Frenkel–Kontorova chain in the potential 0.6(1 − cos x) + 0.2(1 − cos 2x)

An infinite classical chain has atoms at real positions xᵢ, measured as phases of the substrate (radians in H), and H = Σ [W(xᵢ₊₁ − xᵢ) + V(xᵢ)], with W(d) = (d − a)²/2 and V(x) = 0.6(1 − cos x) + 0.2(1 − cos 2x). Bound the least energy per site, E₀, over all configurations and mean spacings, for a = 45°, 55°, 80°, 110°, 135° and 155°.

Bounds are rounded outwards (lower ones down, upper ones up). Gaps come from the printed bounds.

Give the link from x to y the energy W(y − x) + (V(x) + V(y))/2 + u(y) − u(x). For any bounded u the last two terms telescope, so the cheapest link bounds E₀ from below. The symmetry (x, y) → (−y, −x) allows an odd u, so take u = Σ bₘ sin mx, with m = 1 to n. A linear program chooses the bₘ, and interval arithmetic on a refined grid, with a bound on the curvature between its points, proves each minimum. By periodicity only |y − x − a| ≤ π matters.

For a = 45°, the trial state, from a search of periodic ones, has every x = 0°. It gives E₀ ≤ 0.30843, while states with mean steps of 51.4° and 60° lie 110% and 131% higher (such comparisons use unrounded energies, and omit rivals with periods over 7 sites, which can lie closer or slightly lower). With u = 0 a cheapest link runs from about −17° to 17°, and changes sin x by 0.58, which a chain cannot do on average. Percentages are relative to the upper bound.

n | bₘ | lower bound | gap
0 | – | 0.0788 | 74%
1 | 0.8 | 0.30834 | 0.029%

For a = 55°, the trial state has every x = 0°. It gives E₀ ≤ 0.46074, while states with mean steps of 51.4° and 60° lie 40% and 48% higher. With u = 0 a cheapest link runs from about −21° to 21°, and changes sin x by 0.72.

n | bₘ | lower bound | gap
0 | – | 0.116 | 75%
1 | 0.688 | 0.4323 | 6.2%
2 | 0.7888, 0.0831 | 0.46067 | 0.015%

For a = 80°, the trial state takes x = 17.8°, 77.2°, 180°, 282.8°, 342.2° and repeats 360° further on, a mean step of 72°. It gives E₀ ≤ 0.72300, while states with mean steps of 60° and 90° lie 2.4% and 3.4% higher. With u = 0 a cheapest link runs from about −31° to 31°, and changes sin x by 1.0.

n | bₘ | lower bound | gap
0 | – | 0.241 | 67%
1 | 0.43 | 0.619 | 14%
2 | 0.41, 0.05 | 0.6713 | 7.2%
3 | 0.3969, 0.0461, 0.0357 | 0.71881 | 0.58%
5 | not listed | 0.72214 | 0.12%

For a = 110°, the trial state takes x = 44.4°, 180°, 315.6° and repeats 360° further on, a mean step of 120°. It gives E₀ ≤ 0.73412, while states with mean steps of 102.9° and 90° lie 2.5% and 8.1% higher. With u = 0 a cheapest link runs from about −43° to 43°, and changes sin x by 1.4.

n | bₘ | lower bound | gap
0 | – | 0.434 | 41%
1 | 0.21 | 0.7089 | 3.4%
2 | 0.236, −0.015 | 0.7157 | 2.5%
3 | 0.2153, −0.0252, 0.0344 | 0.72795 | 0.84%
5 | not listed | 0.73399 | 0.018%

For a = 135°, the trial state takes x = 0°, 151°, 299.2°, 397.9°, 540°, 682.1°, 780.8°, 929° and repeats 1080° further on, a mean step of 135°. It gives E₀ ≤ 0.74557, while states with mean steps of 144° and 120° lie 0.73% and 1.0% higher. With u = 0 a cheapest link runs from about −131° to 2°, and changes sin x by 0.79.

n | bₘ | lower bound | gap
0 | – | 0.611 | 18%
1 | 0.1 | 0.6498 | 13%
2 | 0.146, −0.073 | 0.7136 | 4.3%
3 | 0.167, −0.070, −0.027 | 0.7264 | 2.6%
5 | not listed | 0.74293 | 0.35%
8 | not listed | 0.74542 | 0.020%

For a = 155°, the trial state takes x = 0°, 180° and repeats 360° further on, a mean step of 180°. It gives E₀ ≤ 0.69520, while states with mean steps of 154.3° and 144° lie 5.0% and 8.9% higher. With u = 0 a cheapest link runs from about 2° to 159°, and changes sin x by 0.32.

n | bₘ | lower bound | gap
0 | – | 0.6067 | 13%
1 | 0.06 | 0.6156 | 11%
2 | 0.062, −0.126 | 0.6755 | 2.8%
3 | 0.1163, −0.1668, −0.0330 | 0.69049 | 0.68%
5 | not listed | 0.69518 | 0.0029%

The lower bounds took 5 s.